Cutting a C₂₃H₁₇ anion with four hexagons into fragments: lower bounds in the Hubbard model

The neutral parent is C₂₃H₁₇, with the SMILES [CH2]C(=Cc1ccccc1)c1cccc2cc3ccccc3cc12. Its 23 carbons, numbered in that order, have one π orbital each, and the 26 bonds are 1–2–…–9, 10–11–…–23, 2–10, 4–9, 10–23, 14–23 and 16–21. The Hamiltonian is H = −t Σ hᵢⱼ + U Σ nᵢ↑nᵢ↓, where hᵢⱼ = Σσ (c†ᵢσ cⱼσ + h.c.) hops along a bond. Here t = 1 and U = 4, so energies are in units of t.

We bound E₀, the lowest energy of this finite lattice model with 24 π electrons, using interacting pieces of at most six atoms.

Bounds are rounded outwards (lower ones down, upper ones up). Gaps and percentages come from the printed numbers.

From above, the best determinant found, with Sᶻ = 1, gives −8.871 and a matrix-product state of bond dimension 300 gives E₀ ≤ −11.838, with a hopping energy of −25.2. For a lower bound, put xᵢ = nᵢ − 1 and qᵢ = xᵢ²/2. Since Σxᵢ = 1, the on-site terms equal 4Σqᵢ + 2, and any multiple μ(Σxᵢ − 1) can be subtracted. If H is cut into pieces, E₀ is at least the sum of their lowest eigenvalues, each taken over all electron numbers N and spins S (Anderson's bound).

Start with the bonds. Each term is shared equally among those of the 26 pieces that contain it. Here μ = 2.4, which leaves a constant of 4.4. Like pieces share a row.

piece | how many | N, S | energy ≥
−h₁₂ + 4q₁ + (4/3)q₂ − 2.4x₁ − 0.8x₂ | 1 | 3, 1/2 | −1.276
−h₂₃ + (4/3)q₂ + 2q₃ − 0.8x₂ − 1.2x₃ | 12 | 2, 0 | −1.350
−h₂,₁₀ + (4/3)(q₂ + q₁₀) − 0.8(x₂ + x₁₀) | 4 | 2, 0 | −1.442
−h₅₆ + 2(q₅ + q₆) − 1.2(x₅ + x₆) | 9 | 2, 0 | −1.237

So E₀ ≥ 4.4 − 1.276 − 12×1.350 − 4×1.442 − 9×1.237 = −29.977. The pieces' ground states disagree: ⟨q₂⟩ is 0.158 in {2, 3} but 0.217 in {1, 2} (the symmetry-averaged trial state has 0.138). Moving a little of a term to the piece where it contributes the higher energy raises the sum.

The next table tunes the shares, then adds a free-electron piece that spans the whole graph (its minimum is −Σ|one-electron levels|), and then lets overlapping pieces trade terms Sᵢ·Sⱼ, xᵢxⱼ and longer hops that cancel in the sum. Each entry has its own tuned μ. A piece that lies inside a larger one is dropped. A linking piece is a bond that those rings miss, with its neighbours if that makes at most six.

pieces | how many | atoms in each | equal | tuned | free piece | trades | gap/hopping energy | seconds
bonds | 26 | 2 | −29.96 | −29.75 | −22.31 | −22.31 | 42% | 3.5
stars (an atom and its neighbours) | 22 | 3–4 | −17.32 | −15.40 | −15.40 | −15.23 | 13% | 6.2
connected triples | 36 | 3 | −19.32 | −17.95 | −17.46 | −17.18 | 21% | 11
hexagons with linking pieces | 7 | 5–6 | −15.15 | −14.36 | −14.34 | −14.15 | 9.2% | 27
connected sets of four | 56 | 4 | −19.01 | −14.88 | −14.88 | −14.37 | 10% | 130
bonds with all their neighbours | 25 | 4–6 | −16.86 | −14.34 | −14.34 | −13.83 | 7.9% | 77

For the bonds with all their neighbours, the three steps remove 50%, 0% and 10% of the equal shares' gap.

Here is a whole certificate on the hexagons with linking pieces, with the shares from the column “tuned” rounded. Here μ = 1.1, which leaves a constant of 3.1. A piece's slack is its mean in the trial state less its bound.

piece | copies | N, S | energy ≥ | slack
−0.2(h₁₂ + h₂₃) − 0.1(h₂,₁₀ + h₃₄) + 0.8q₁ + 0.7q₂ + 0.5q₃ + 0.1(q₄ + q₁₀) − 0.2(x₁ + x₂ + x₃) | 1 | 5, 1/2 | −0.427 | 0.088
−0.8h₁₂ − 0.6h₂₃ − 0.9h₂,₁₀ − 0.4h₁₀,₁₁ − 0.5h₁₀,₂₃ + 3.2q₁ + 3q₂ + 0.8q₃ + 2.7q₁₀ + 0.3q₁₁ + 0.4q₂₃ − 0.9x₁ − 0.8x₂ − 0.3x₃ − 0.4x₁₀ − 0.1(x₁₁ + x₂₃) | 1 | 8, 0 | −2.097 | 0.321
−0.2h₂₃ − 0.9h₃₄ − 0.5(h₄₅ + h₄₉) + 0.3q₂ + 2.7q₃ + 2.8q₄ + 0.4(q₅ + q₉) − 0.1(x₂ + x₅ + x₉) − 0.6(x₃ + x₄) | 1 | 5, 1/2 | −1.407 | 0.279
−0.5(h₄₅ + h₄₉) − (h₅₆ + h₆₇ + h₇₈ + h₈₉) + 1.1q₄ + 3.6(q₅ + q₉) + 4(q₆ + q₇ + q₈) − 0.5x₄ − (x₅ + x₉) − 1.1(x₆ + x₇ + x₈) | 1 | 7, 1/2 | −3.101 | 0.150
−0.6(h₁₀,₁₁ + h₁₄,₂₃) − 0.5h₁₀,₂₃ − (h₁₁,₁₂ + h₁₂,₁₃ + h₁₃,₁₄) + 1.2q₁₀ + 3.7q₁₁ + 4(q₁₂ + q₁₃) + 2.2q₁₄ + 1.8q₂₃ − 0.7x₁₀ − x₁₁ − 1.1(x₁₂ + x₁₃) − 0.6x₁₄ − 0.5x₂₃ | 1 | 6, 0 | −3.163 | 0.466
−(h₁₄,₁₅ + h₁₅,₁₆ + h₂₁,₂₂ + h₂₂,₂₃) − 0.4(h₁₄,₂₃ + h₁₆,₂₁) + 1.8(q₁₄ + q₁₆ + q₂₁ + q₂₃) + 4(q₁₅ + q₂₂) − 0.5(x₁₄ + x₂₃) − 1.1(x₁₅ + x₂₂) − 0.4(x₁₆ + x₂₁) | 1 | 6, 0 | −3.610 | 0.832
−(h₁₆,₁₇ + h₁₇,₁₈ + h₁₈,₁₉ + h₁₉,₂₀ + h₂₀,₂₁) − 0.6h₁₆,₂₁ + 2.2(q₁₆ + q₂₁) + 4(q₁₇ + q₁₈ + q₁₉ + q₂₀) − 0.7(x₁₆ + x₂₁) − 1.1(x₁₇ + x₁₈ + x₁₉ + x₂₀) | 1 | 6, 0 | −3.736 | 0.466

So E₀ ≥ 3.1 − 0.427 − 2.097 − 1.407 − 3.101 − 3.163 − 3.610 − 3.736 = −14.441. The slacks add up to 2.602, which is this certificate's gap up to rounding, and 32% of that lies in the piece on {14, 15, 16, 21, 22, 23}. The best entry in the table of all the cuts gives −13.83 ≤ E₀ ≤ −11.838.